Ising model on the hcp lattice, with J₁, J₁′, J₂, J₄ and J₅

The infinite hcp lattice consists of the integer points (x, y, z) with x − y ≡ 0 mod 3 for even z and x − y ≡ 1 mod 3 for odd z, with metric R² = x² + xy + y² + 2z². Each site has a spin σ = ±1, and H = Σ J σᵢσⱼ, counting each pair once, with couplings labelled by symmetry class.

class | R² | example | pairs per site
1 | 3 | (0,0,0) to (1,1,0), Δz = 0 | 3
1′ | 3 | (0,0,0) to (1,0,1), Δz = ±1 | 3
2 | 6 | (0,0,0) to (0,2,1) | 3
4 | 9 | (0,0,0) to (2,1,1), Δz = ±1 | 6
5 | 11 | (0,0,0) to (1,1,2) | 6

Bound the ground-state energy per site, E₀, for (J₁, J₁′, J₂, J₄, J₅) = (5, 4, 3, −2, −1), (20, 16, 8, −3, −5), (5, −5, −1, 2, −1) and (3, 1, 1, −2, −1).

With spatial averages C = ⟨σᵢσⱼ⟩, the energy per site is E = 3J₁C₁ + 3J₁′C₁′ + 3J₂C₂ + 6J₄C₄ + 6J₅C₅. An inequality that holds in every state of a small cluster can be averaged over all the cluster's symmetry images. That makes it a linear constraint on these moments in any configuration, periodic or not. Below, a, b, c, … are the values on a cluster's sites, in order, and brackets give the classes of their pairs. Each step adds a constraint that the last optimum violates, and minimizes E again. The steps were picked from a wider search, with the final certificate known.

For (5, 4, 3, −2, −1), E = 15C₁ + 12C₁′ + 9C₂ − 12C₄ − 6C₅. Term by term, E ≥ −54 at the moments (C₁, C₁′, C₂, C₄, C₅) = (−1, −1, −1, 1, 1).
On the right triangle a (0,0,0), b (1,1,0), c (0,2,1) [ab in class 1; bc in 1′; ac in 2], ⟨(a+b+c)²⟩ = 3 + 2C₁ + 2C₁′ + 2C₂ ≥ 1, as the sum is odd, so L₁ = 1 + C₁ + C₁′ + C₂ ≥ 0. It was −2 at the last optimum; now linear programming gives E ≥ −36 at (−1, −1, 1, 1, 1).
On the triangle a (0,0,0), b (−1,2,0), c (2,1,1) [ab in 1; ac, bc in 4], (a+b−c)² ≥ 1 gives L₂ = 1 + C₁ − 2C₄ ≥ 0. It was −2; now E ≥ −24 at (−1, −1, 1, 0, 1).
On (0,0,0), (1,1,0), (1,0,1) [ab in 1; ac, bc in 1′], (a+b+c)² ≥ 1 gives L₃ = 1 + C₁ + 2C₁′ ≥ 0. It was −2, but (1, −1, −1, 1, 1) still reaches −24.
On (0,2,−1), (0,0,0), (2,1,1) [ab in 2; bc in 4; ac in 5], (a+b−c)² ≥ 1 gives L₄ = 1 + C₂ − C₄ − C₅ ≥ 0. It was −2; now E ≥ −21 at (−1, 0, 0, 0, 1).
On (0,0,0), (1,1,0), (−1,2,0) [all pairs in class 1], (a+b+c)² ≥ 1 gives L₅ = 1 + 3C₁ ≥ 0. It was −2; now E ≥ −18 at (−1/3, −1/3, −1/3, 1/3, 1/3).
On a (2,1,−1), b (0,0,0), c (−1,2,0), d (1,0,1), e (0,2,1) [bc, de in 1; bd, ce in 1′; be, cd in 2; ab, ac in 4; ad, ae in 5], ⟨(b+c+d+e−a)²⟩ = 5 + 4C₁ + 4C₁′ + 4C₂ − 4C₄ − 4C₅ ≥ 1, so L₆ = 1 + C₁ + C₁′ + C₂ − C₄ − C₅ ≥ 0. It was −2/3; now E ≥ −14 at (−1/3, −1/3, −1/3, 1/3, −1/3).
On a (0,0,0), b (1,1,0), c (−1,2,0), d (1,0,1), e (0,2,1) [ab, ac, bc, de in 1; ad, bd, be, ce in 1′; ae, cd in 2], ⟨(a+b+c+d+e)²⟩ = 5 + 8C₁ + 8C₁′ + 4C₂ ≥ 1, so L₇ = 1 + 2C₁ + 2C₁′ + C₂ ≥ 0. It was −2/3; now E ≥ −12 at (−1/3, −1/3, 1/3, 1/3, 1/3).
The certificate is E + 12 = 3L₂ + 6L₆ + 3L₇, in which no term is negative. From above, a search of periodic cells suggests σ = −1 only where x + y + z ≡ 0 mod 2 (4-site cell). Per cell 8 of 12, 4 of 12, 12 of 12, 8 of 24 and 16 of 24 pairs are antiparallel, and the moments are (−1/3, 1/3, −1, 1/3, −1/3), so E₀ = −12.
Relative to the ordering energy (a uniformly random configuration’s energy minus this one’s), 12, the gap went 350%, 200%, 100%, 100%, 75%, 50%, 17%, 0, and dropping one constraint reopens it to 33% (L₂), 33% (L₆) or 17% (L₇). The simpler choice of σ = −1 only where z ≡ 1 mod 2 (2-site cell) has moments (1, −1, −1, −1, 1), so the certificate's nonzero term is L₂ = 4, and it lies 3·4 = 12 above the lower bound.

For (20, 16, 8, −3, −5), E = 60C₁ + 48C₁′ + 24C₂ − 18C₄ − 30C₅. With L₁ to L₇, E ≥ −52 at (−1/3, −1/3, 1/3, −1/3, 1).
On (0,0,0), (−1,2,0), (1,1,2) [ab in 1; ac, bc in 5], (a+b−c)² ≥ 1 gives L₈ = 1 + C₁ − 2C₅ ≥ 0. It was −4/3; now E ≥ −44 at (−1/3, −1/3, 1/3, 1/3, 1/3).
On the triangular bipyramid a (1,0,−1), b (2,−1,0), c (0,0,0), d (1,1,0), e (1,0,1) [bc, bd, cd in 1; ab, ac, ad, be, ce, de in 1′; ae in a further class 3, with R² = 8], ⟨(a+b+c+d+e)²⟩ = 5 + 6C₁ + 12C₁′ + 2C₃ ≥ 1, so 2 + 3C₁ + 6C₁′ + C₃ ≥ 0. On a (0,0,0), b (1,1,0), c (−1,2,0), d (0,0,2), e (1,1,2) [ab, ac, bc, de in 1; ad, be in 3; ae, bd, cd, ce in 5], ⟨(a+b+c−d−e)²⟩ = 5 + 8C₁ − 8C₅ − 4C₃ ≥ 1, so 1 + 2C₁ − 2C₅ − C₃ ≥ 0. Adding these two cancels C₃ and leaves L₉ = 3 + 5C₁ + 6C₁′ − 2C₅ ≥ 0. It was −4/3; now E ≥ −40 at (−1/3, −1/9, −1/9, 1/9, 1/3).
The certificate is E + 40 = 4L₅ + 18L₆ + 6L₇ + 3L₈ + 3L₉. Take σ = −1 only at (0,0,0), (2,2,0), (0,3,0), (1,0,1), (−1,1,1), (2,1,1), (1,1,2), (2,2,2), (1,4,2), (0,−1,3), (1,0,3), (0,2,3), with periods (3,−3,0), (3,3,0), (0,0,4) (24-site cell). Per cell 48 of 72, 40 of 72, 40 of 72, 64 of 144 and 48 of 144 pairs are antiparallel, which matches the optimum, so E₀ = −40.
Relative to the ordering energy, 40, the gap went 30%, 10%, 0, and dropping one constraint reopens it to 5.0% (L₅), 14% (L₆), 6.7% (L₇), 10% (L₈) or 10% (L₉). For general couplings the multipliers are (3J₁ − 2J₁′ − 2J₂ − 5J₄ + 3J₅)/3 on L₅, −6J₄ on L₆, 3J₂ + 6J₄ on L₇, (2J₂ + 8J₄ − J₁′ − 6J₅)/2 on L₈ and (J₁′ − 2J₂ − 2J₄)/2 on L₉. Varying J₅ alone, the proof holds for −9 ≤ J₅ ≤ −4. Below −9 the structure is beaten by σ = −1 only where z ≡ 1 mod 2 (2-site cell), with moments (1, −1, −1, −1, 1).

For (5, −5, −1, 2, −1), E = 15C₁ − 15C₁′ − 3C₂ + 12C₄ − 6C₅. With L₁ to L₉, E ≥ −37 at (−1/3, 1, 1, −1, 1/3).
On the sites of L₃, (a+b−c)² ≥ 1 gives L₁₀ = 1 + C₁ − 2C₁′ ≥ 0. It was −4/3; now E ≥ −27 at (−1/3, 1/3, 1, −1, 1/3).
On a (1,0,−1), b (−1,1,−1), c (0,2,−1), d (2,−1,0), e (0,0,0), f (3,0,0), g (−1,2,0), k (2,2,0), l (0,3,0), m (1,0,1), o (2,1,1), p (0,2,1), add these lines, whose means follow the arrows:
  4eg + 3(ab + bc + de + df + gl + kl) + 2(ac + fk) → 26C₁
  −(em + gp) − 2(ad + cl + fo + ko) − 3(be + bg) − 4(dm + lp) − 5(ae + cg) → −34C₁′
  2(ep + gm) − (fm + kp) − 2(ag + ce) → −2C₂
  3(al + bd + bl + cd) + 2(ak + cf + eo + go) + dp + fp + km + lm → 24C₄
  −2(ao + co) − 3(ap + bm + bp + cm) → −16C₅
  ef + gk − (dg + el) → 0, in a further class 4′, with R² = 9
Over 2¹² states the least sum is −26, so L₁₁ = 13 + 13C₁ − 17C₁′ − C₂ + 12C₄ − 8C₅ ≥ 0. It was −38/3; now E ≥ −293/17 at (−1/3, 11/51, 1, −1, −1).
On a (1,0,−1), b (−1,1,−1), c (0,2,−1), d (2,−1,0), e (0,0,0), f (3,0,0), g (1,1,0), k (−1,2,0), l (2,2,0), m (0,3,0), o (1,0,1), p (2,1,1), r (0,2,1), add:
  4ek + 3(ab + bc + df + lm) + 2(ac + de + fl + km) + eg + gk − (dg + gm) → 24C₁
  −(ad + ag + cg + cm + eo + kr) − 2(fp + lp) − 3(be + bk + do + mr) − 4(ae + ck) → −30C₁′
  er + ko − (fo + lr) − 2(ak + bg + ce) → −6C₂
  3(am + bd + bm + cd) + 2(al + cf + ep + kp) + dr + fr + lo + mo → 24C₄
  −2(ap + ar + bo + br + co + cp) → −12C₅
  ef + kl − (dk + em) → 0, in class 4′
Over 2¹³ states the least sum is −24, so L₁₂ = 4 + 4C₁ − 5C₁′ − C₂ + 4C₄ − 2C₅ ≥ 0. It was −24/17; now E ≥ −13 at (−1/3, 1/3, 1, −1/2, −1).
On a (1,0,−1), b (2,1,−1), c (0,2,−1), d (2,−1,0), e (0,0,0), f (3,0,0), g (1,1,0), k (−1,2,0), l (2,2,0), m (0,3,0), o (1,0,1), p (−1,1,1), r (2,1,1), s (0,2,1), add:
  8(fg + fl + gl) + 5(df + lm) + 4(dg + eg + ek + gk + gm + op + os + ps) + de + km + or + rs → 70C₁
  −(ad + ae + ck + cm + do + ms) − 4(bf + bl + eo + ep + go + gr + gs + kp + ks) − 5(fr + lr) → −52C₁′
  −(fo + ls) − 3(es + ko) − 4(dr + gp + mr) → −20C₂
  4(be + bk + dp + mp) + al + am + cd + cf + ds + er + kr + mo → 24C₄
  −(ar + as + co + cr) − 4(bo + bs) → −12C₅
  3(dl + fm) − (dk + em) − 4pr → 0, in class 4′
  2dm − (el + fk) → 0, in a further class 6, with R² = 12
Over 2¹⁴ states the least sum is −38, so L₁₃ = 19 + 35C₁ − 26C₁′ − 10C₂ + 12C₄ − 6C₅ ≥ 0. It was −34/3, but (−1/3, 1/3, −13/21, −19/21, −1) still reaches −13.
On a cluster of 14 sites, optimized weights (not listed), checked on all 2¹⁴ states, give L₁₄ = 19 + 23C₁ − 20C₁′ − 4C₂ + 21C₄ − 9C₅ ≥ 0. It was −20/7; now E ≥ −87/7 at (−1/7, 3/7, −1/7, −3/7, −1/7).
The certificate is E + 87/7 = (3/56)L₁₀ + (3/16)L₁₁ + (93/112)L₁₂ + (11/112)L₁₃ + (1/4)L₁₄. Take σ = +1 only where 2x − 4y + 7z ≡ 0, 1, 2, 3, 6, 11 mod 14 (14-site cell). Per cell 24 of 42, 12 of 42, 24 of 42, 60 of 84 and 48 of 84 pairs are antiparallel, which matches the optimum, so E₀ = −87/7.
Relative to the ordering energy, 87/7, the gap went 198%, 117%, 39%, 4.6%, 4.6%, 0, and dropping one constraint reopens it to 0.28% (L₁₀), 2.3% (L₁₁), 5.5% (L₁₂), 4.6% (L₁₃) or 4.6% (L₁₄). As C₁′ = 3/7 − (55/112)L₁₀ + (1/32)L₁₁ − (81/224)L₁₂ + (11/672)L₁₃ + (1/24)L₁₄, any configuration within ε of E₀ has 3/7 − (55/6)ε ≤ C₁′ ≤ 3/7 + (1/6)ε.

For (3, 1, 1, −2, −1), E = 9C₁ + 3C₁′ + 3C₂ − 12C₄ − 6C₅. With L₁ to L₁₄, E ≥ −9 at (−1/3, −1/9, 1/9, 1/3, 1/3).
On a (1,0,−1), b (2,1,−1), c (0,2,−1), d (2,−1,0), e (0,0,0), f (3,0,0), g (1,1,0), k (−1,2,0), l (2,2,0), m (0,3,0), o (1,0,1), p (2,1,1), r (0,2,1), s (1,1,2), add:
  8(df + ek + lm) + 4(dg + eg + fg + gk + gl + gm) → 48C₁
  2(ad + ae + bf + bl + ck + cm + os + ps + rs) + do + eo + fp + kr + lp + mr − 2(go + gp + gr) → 18C₁′
  2(af + ak + bd + bm + ce + cl) + dp + er + fo + ko + lr + mp → 18C₂
  −4(al + am + be + bk + cd + cf) − 6(dr + ep + fr + kp + lo + mo) → −60C₄
  −3(ap + ar + bo + br + co + cp) − 4(ds + es + fs + ks + ls + ms) → −42C₅
  2(ao + bp + cr) − 6gs → 0, in class 3
Over 2¹⁴ states the least sum is −42, so L₁₅ = 7 + 8C₁ + 3C₁′ + 3C₂ − 10C₄ − 7C₅ ≥ 0. It was −4/3; now E ≥ −8 at (−1/3, 0, −1/3, 1/3, 0).
On a cluster of 14 sites, optimized weights (not listed), checked on all 2¹⁴ states, give L₁₆ = 13 + 17C₁ + 8C₁′ + 8C₂ − 16C₄ − 10C₅ ≥ 0. It was −2/3; now E ≥ −135/17 at (−3/17, −5/17, −1/17, 7/17, 1/17).
The certificate is E + 135/17 = (57/34)L₂ + (3/17)L₆ + (12/17)L₁₅ + (3/34)L₁₆. Take σ = −1 only at (0,−9,0), (−9,0,0), (0,0,0), (6,0,0), (0,3,0), (0,9,0), (1,−9,1), (2,−8,1), (1,0,1), (4,0,1), (0,5,1), (0,8,1), (0,0,2), (6,0,2), (1,0,3), (0,5,3), with periods (1,1,2), (1,1,−2), (12,−12,0) (32-site cell). Per cell 56 of 96, 56 of 96, 56 of 96, 56 of 192 and 96 of 192 pairs are antiparallel, and the moments are (−1/6, −1/6, −1/6, 5/12, 0), so −135/17 ≤ E₀ ≤ −15/2. The gap, (3/17)·(1/12) + (12/17)·(1/2) + (3/34)·(5/6) = 15/34, comes from L₆ = 1/12, L₁₅ = 1/2 and L₁₆ = 5/6. The search did not close it.
Relative to the ordering energy, 15/2, the gap went 20%, 6.7%, 5.9%, and dropping one constraint widens it to 34% (L₂), 6.7% (L₆), 20% (L₁₅) or 6.7% (L₁₆). The simpler choice of σ = −1 only at (0,0,0), (4,1,0), (−1,2,0), (2,2,0), (1,4,0), (1,0,1), (2,1,1), (1,3,1), (0,5,1), with periods (0,0,2), (3,3,0), (−3,6,0) (18-site cell) has moments (−1/27, −7/27, −7/27, 13/27, −1/27), so the certificate's nonzero terms are L₁₅ = 16/27 and L₁₆ = 8/9, and it lies (12/17)·(16/27) + (3/34)·(8/9) = 76/153 above the lower bound.

The searches whose results were kept took 7 s.